A quantum Hall bilayer at total filling 2/5 of a Landau level that is 75% n = 1 and 25% n = 0, with softened Coulomb repulsion

Spin-polarized electrons, half in each of two infinite planes, are confined to a Landau level that is 75% n = 1 and 25% n = 0, at total filling ν = 2/5, with no tunnelling. Lengths are in magnetic lengths ℓ, and energies in e²/ℓ. The Coulomb law is softened over a length 1. The pair potential is v(r) = 1/√(r² + 1), with transform v̂(k) = 2π exp(−k)/k. The level's form factor is F = 1 − (3/8)x, with x = k². Between the layers it is v_o = v(√(r² + d²)), for separations d = 0.4, 1 and 4. We bound ε, the least interaction energy per particle less the uniform mean field, in this projected model.

Bounds are rounded outwards: lower ones and their terms down, and upper ones (the trial states' energies) up. Gaps and percentages come from the printed numbers.

A particle has on average aₘ ≥ 0 partners of relative angular momentum m in its own layer, and bₘ ≥ 0 in the other. The guiding centres Rⱼ have three nonnegative structure factors s = ⟨|Σⱼσⱼ exp(ik·Rⱼ)|²⟩/N, averaged over angles. In s₊, σ = 1 and the mean density's peak is removed; in s₋, σ = ±1 by layer; and in sₓ, σ flips the layer. With [f] = ∫s f exp(−x/2) dx, x = k² and Laguerre's Lₘ(x),

aₘ = 2/5 − 2(−1)ᵐ + ([Lₘ]₊ + [Lₘ]₋)/2, bₘ = 2/5 + ([Lₘ]₊ − [Lₘ]₋)/2, [Lₘ]ₓ = (−1)ᵐ(2 − bₘ).

The last relation holds because swapping a pair's labels is, by the statistics, swapping its positions. Likewise aₘ = 0 for even m. With U_± = F²(v̂ ± v̂_o)/(8π), ε = ε₀ + ([U₊]₊ + [U₋]₋)/2, where ε₀ = −½∫(U₊ + U₋) exp(−x/2) dx = −0.25023, rounded down. Since s ≥ 0, any W ≤ U has [W] ≤ [U], and any Y ≥ 0 has [Y] ≥ 0. A certificate is a W whose moment the constraints bound from below. Interval arithmetic proves each inequality for all x > 0.

d = 0.4.
W₊ = 0.0055L₀ + 0.00215L₁ + 0.00305L₂ + 0.0008L₃ = 0.0115 − 0.01065x + 0.00545x²/2 − 0.0008x³/6 ≤ U₊
W₋ = 0.0035L₀ + 0.00215L₁ + 0.00125L₂ + 0.0005L₃ = 0.0074 − 0.00615x + 0.00275x²/2 − 0.0005x³/6 ≤ U₋

x | 0.5 | 1.3 | 2 | 2.8 | 4 | 6.8 | 10.8 | 15
U₊ | 0.2241 | 0.0353 | 0.0051 | 0.0001 | 0.0079 | 0.0309 | 0.0470 | 0.0500
W₊ | 0.0068 | 0.0020 | 0.00003 | 0.0001 | 0.0040 | 0.0232 | 0.0464 | 0.0149
U₋ | 0.0061 | 0.0015 | 0.0003 | 8×10⁻⁶ | 0.0006 | 0.0031 | 0.0059 | 0.0074
W₋ | 0.0047 | 0.0015 | −0.0001 | −0.0009 | −0.0005 | 0.0030 | −0.0036 | −0.0567

So [W₊]₊ + [W₋]₋ = 0.0154 − 0.023ν + 0.002b₀ + 0.0043a₁ + 0.0018b₂ + 0.0013a₃ + 0.0003b₃, and ε ≥ −0.25023 + 0.00310 = −0.24713.

d = 1.
W₊ = 0.020975L₀ + 0.01081L₁ + 0.007625L₂ + 0.00322L₃ + 0.000985L₄ + 0.00021L₅ = 0.043825 − 0.04071x + 0.025295x²/2 − 0.00926x³/6 + 0.002035x⁴/24 − 0.00021x⁵/120 ≤ U₊
W₋ = 0.017975L₀ + 0.01081L₁ + 0.006785L₂ + 0.00301L₃ + 0.000985L₄ + 0.00021L₅ = 0.039775 − 0.0384x + 0.023825x²/2 − 0.00905x³/6 + 0.002035x⁴/24 − 0.00021x⁵/120 ≤ U₋
Y = 0.00001L₀ ≥ 0

x | 0.5 | 1.2 | 1.7 | 2.6 | 4 | 6.3 | 7.6 | 7.8
U₊ | 0.2009 | 0.0377 | 0.0108 | 0.00003 | 0.0061 | 0.0203 | 0.0260 | 0.0267
W₊ | 0.0264 | 0.0107 | 0.0043 | 0.00002 | 0.0045 | 0.0196 | 0.0260 | 0.0267
U₋ | 0.0292 | 0.0084 | 0.0029 | 9×10⁻⁶ | 0.0024 | 0.0097 | 0.0134 | 0.0139
W₋ | 0.0234 | 0.0084 | 0.0022 | −0.0024 | 0.0002 | 0.0097 | 0.0124 | 0.0126
Y | 0.00001 | 0.00001 | 0.00001 | 0.00001 | 0.00001 | 0.00001 | 0.00001 | 0.00001

So [W₊]₊ + [W₋]₋ − [Y]ₓ = 0.0541 − 0.08765ν + 0.00301b₀ + 0.02162a₁ + 0.00084b₂ + 0.00623a₃ + 0.00021b₃ + 0.00042a₅, and ε ≥ −0.25023 + 0.00952 = −0.24071.

d = 4.
W₊ = 0.044365L₀ + 0.02611L₁ + 0.015705L₂ + 0.00758L₃ + 0.00289L₄ + 0.00088L₅ = 0.09753 − 0.09622x + 0.064585x²/2 − 0.02794x³/6 + 0.00729x⁴/24 − 0.00088x⁵/120 ≤ U₊
W₋ = 0.043945L₀ + 0.02607L₁ + 0.015705L₂ + 0.00758L₃ + 0.00287L₄ + 0.00084L₅ = 0.09701 − 0.0959x + 0.064065x²/2 − 0.02746x³/6 + 0.00707x⁴/24 − 0.00084x⁵/120 ≤ U₋
Y = 0.00001L₀ ≥ 0

x | 0.5 | 1 | 1.5 | 1.6 | 2.4 | 4 | 5.6 | 5.7
U₊ | 0.1277 | 0.0375 | 0.0117 | 0.0091 | 0.0003 | 0.0042 | 0.0120 | 0.0125
W₊ | 0.0569 | 0.0292 | 0.0116 | 0.0091 | −0.0023 | 0.0016 | 0.0119 | 0.0124
U₋ | 0.1024 | 0.0343 | 0.0112 | 0.0088 | 0.0003 | 0.0042 | 0.0120 | 0.0124
W₋ | 0.0565 | 0.0289 | 0.0112 | 0.0087 | −0.0027 | 0.0013 | 0.0119 | 0.0124
Y | 0.00001 | 0.00001 | 0.00001 | 0.00001 | 0.00001 | 0.00001 | 0.00001 | 0.00001

So [W₊]₊ + [W₋]₋ − [Y]ₓ = 0.11282 − 0.19506ν + 0.00043b₀ + 0.05218a₁ + 0.00004b₁ + 0.01516a₃ + 0.00002b₄ + 0.00172a₅ + 0.00004b₅, and ε ≥ −0.25023 + 0.01739 = −0.23284.

Upper bounds come from Hartree–Fock states. In a coherent one every electron is in the layers' even superposition, and in a staggered one each layer has its own shifted copy of the pattern.

State | d = 0.4 | d = 1 | d = 4
coherent uniform occupation | −0.0986 | −0.0930 | −0.0716
coherent stripes | −0.2129 (period 4.8) | −0.2026 (period 4.9) | −0.1582 (period 4.9)
coherent triangular Wigner crystal | −0.2226 | −0.2116 | −0.1649
coherent triangular crystal of 2-particle bubbles | −0.2195 | −0.2090 | −0.1632
coherent triangular crystal of 3-particle bubbles | −0.2063 | −0.1975 | −0.1561
staggered stripes | −0.2118 (period 9.4) | −0.1997 (period 8) | −0.1892 (period 5.6)
staggered triangular Wigner crystal | −0.2203 | −0.2193 | −0.2172
staggered square Wigner crystal | −0.2237 | −0.2210 | −0.2155
staggered square crystal of 2-particle bubbles | −0.2166 | −0.2066 | −0.1773

Optimized lower bounds follow, first from the pair constraints up to a given m, and last with one group of them left out.

Constraints | d = 0.4 | d = 1 | d = 4 | Time
s ≥ 0 alone | −0.2503 | −0.2503 | −0.2503 | –
m ≤ 1 | −0.2502 | −0.2501 | −0.2501 | 0.1 s
m ≤ 3 | −0.2471 | −0.2425 | −0.2383 | 0.1 s
m ≤ 5 | −0.2470 | −0.2407 | −0.2328 | 0.2 s
m ≤ 7 | −0.2469 | −0.2407 | −0.2318 | 0.2 s
m ≤ 11 | −0.2468 | −0.2406 | −0.2318 | 0.3 s
m ≤ 15 | −0.2467 | −0.2404 | −0.2316 | 0.4 s
m ≤ 19 | −0.2467 | −0.2403 | −0.2315 | 0.6 s
m ≤ 19 without the statistics' zeros | −0.2467 | −0.2403 | −0.2316 | –
m ≤ 18 without aₘ ≥ 0 | −0.2483 | −0.2476 | −0.2472 | –
m ≤ 19 without bₘ ≥ 0 | −0.2482 | −0.2418 | −0.2317 | –
m ≤ 19 without sₓ ≥ 0 | −0.2467 | −0.2403 | −0.2315 | –

With gaps relative to the best trial energy:
At d = 0.4, −0.2467 ≤ ε ≤ −0.2237 (10%).
At d = 1, −0.2403 ≤ ε ≤ −0.2210 (8.7%).
At d = 4, −0.2315 ≤ ε ≤ −0.2172 (6.6%).

The first amplitudes at the relaxations' optima are uncertified, and 0 means under 0.0005.

m | 0 | 1 | 2 | 3 | 4 | 5 | 6 | 7
pseudopotential Vₘ in a layer | 0.449 | 0.371 | 0.318 | 0.275 | 0.243 | 0.219 | 0.201 | 0.187
d = 0.4, Vₘ across | 0.438 | 0.364 | 0.313 | 0.272 | 0.241 | 0.218 | 0.200 | 0.186
d = 0.4, aₘ | 0 | 0 | 0 | 0 | 0 | 1.98 | 0 | 0
d = 0.4, bₘ | 0 | 0.20 | 0 | 0 | 3.42 | 0.88 | 0 | 0
d = 1, Vₘ across | 0.395 | 0.336 | 0.293 | 0.259 | 0.232 | 0.212 | 0.196 | 0.183
d = 1, aₘ | 0 | 0 | 0 | 0 | 0 | 0 | 0 | 3.63
d = 1, bₘ | 0 | 0.27 | 0 | 0.48 | 3.35 | 0.12 | 0 | 0
d = 4, Vₘ across | 0.209 | 0.195 | 0.184 | 0.174 | 0.166 | 0.158 | 0.151 | 0.145
d = 4, aₘ | 0 | 0 | 0 | 0 | 0 | 0 | 0 | 0.85
d = 4, bₘ | 0 | 0 | 0.98 | 2.11 | 0 | 0 | 0 | 0